Slowest relaxation of a stirred mixture of 3 species

N particles react by
2A ⇌ A + C, k = 1 forward, 1 back
2A ⇌ 2C, k = 1 forward, 1 back
A + B ⇌ A + C, k = 1 forward, 1 back
A + C ⇌ 2B, k = 1 forward, 1 back
B + C ⇌ 2C, k = 1 forward, 1 back
at rates k·nn′/N, or k·n(n − 1)/N for like reactants. Bound the master equation's least nonzero decay rate Δ, over all compositions, as N → ∞.

All bounds are rounded outwards (lower ones down, upper ones up). The percentage width comes from the printed bounds.

Write dp/dt = −Hp/N. Detailed balance holds at A:B:C = 1:1:1, so H is similar to a sum of positive terms hᵢⱼ, one for each pair of particles. Two particles: H = [[4,0,−1,0,0,−2], [0,1,−1,0,0,0], [−2,−1,3,−2,0,0], [0,0,−1,2,0,0], [0,0,0,0,1,−2], [−2,0,0,0,−1,4]] on AA,AB,AC,BB,BC,CC. So a pair term has norm at most 6.532.

Upper bounds. The fractions obey a′ = −3a² + b² + 2c², b′ = −ab + 3ac − 2b² − bc + c², c′ = 3a² + ab − 3ac + b² + bc − 3c². Near an equilibrium, linear observables are eigenfunctions up to an error of order 1/√N, so each nonzero eigenvalue x of the linearized dynamics is at least Δ. Its matrix is minus the Jacobian. For example, by composition A:B:C,
1:1:1 has [[6,−2,−4], [−2,6,−4], [−4,−4,8]]/3, x(3x − 8)(x − 4) = 0, so Δ ≤ 8/3.

Lower bounds. H² sums products of pair terms that coincide (≥ 0), share one particle (T) or are disjoint (R ≥ 0). If T + tR ≥ κH for n particles and some fixed t, averaging over the n-subsets of N particles gives T + tR(n − 3)/(N − 3) ≥ κH(N − 2)/(n − 2). For large N the left side is at most H², so Δ ≥ κ/(n − 2). For n = 3, κ is the least generalized eigenvalue away from the zero mode. On the class of connected states on which H acts:
AAA,AAB,AAC,ABB,ABC,ACC,BBB,BBC,BCC,CCC: H = [[12,0,−2,0,0,−2,0,0,0,0], [0,6,−2,0,−1,0,0,0,−2,0], [−6,−2,10,−2,0,−2,0,0,0,−6], [0,0,−2,4,−1,0,0,0,0,0], [0,−2,0,−2,5,−4,−6,0,0,0], [−6,0,−2,0,−2,10,0,−2,0,0], [0,0,0,0,−1,0,6,0,0,0], [0,0,0,0,0,−2,0,4,−2,0], [0,−2,0,0,0,0,0,−2,6,−6], [0,0,−2,0,0,0,0,0,−2,12]], T = [[102,2,−26,2,2,−24,0,4,0,12], [6,20,−24,2,−4,8,0,0,−8,24], [−78,−24,86,−18,7,−18,0,2,12,−84], [6,2,−18,12,−5,8,0,0,0,12], [12,−8,14,−10,24,−42,−36,6,0,0], [−72,8,−18,8,−21,78,12,−18,4,0], [0,0,0,0,−6,4,24,0,0,0], [12,0,2,0,3,−18,0,12,−10,12], [0,−8,12,0,0,4,0,−10,28,−78], [12,8,−28,4,0,0,0,4,−26,102]], κ = 0.1587
So Δ ≥ 0.158.

Lower bounds on Δ as n grows. Knabe's version uses only the n-particle gap ε and the pair term's norm, and the other columns are κ/(n − 2):
n | largest matrix | gap ε of H ≥ | Knabe (ε − 6.532)/(n − 2) | t = 0 | t = 1 | t = 100 | seconds
3 | 10 | 2.27 | none | 0.158 | 0.158 | 0.158 | 0.02
4 | 15 | 5.328 | none | 0.803 | 1.27 | 2.653 | 0.02
5 | 21 | 9.292 | 23/25 | 1.11 | 1.91 | 2.6620 | 0.02
7 | 36 | 15.57 | 1.8076 | 1.42 | 2.41 | 2.6645 | 0.03
10 | 66 | 23.68 | 2.1435 | 1.62 | 2.55 | 2.6655 | 0.04
15 | 136 | 37.05 | 2.34 | 1.77 | 2.609 | 2.66599 | 0.08
25 | 351 | 63.74 | 2.48 | 1.87 | 2.637 | 2.66627 | 0.6

So 2.66627 ≤ Δ ≤ 8/3, a width of 0.015% of the upper bound. A worst state (uncertified) at n = 25, t = 100 has mean composition 34:34:32%, against 33:33:33% (100% in all before rounding) for the best equilibrium above.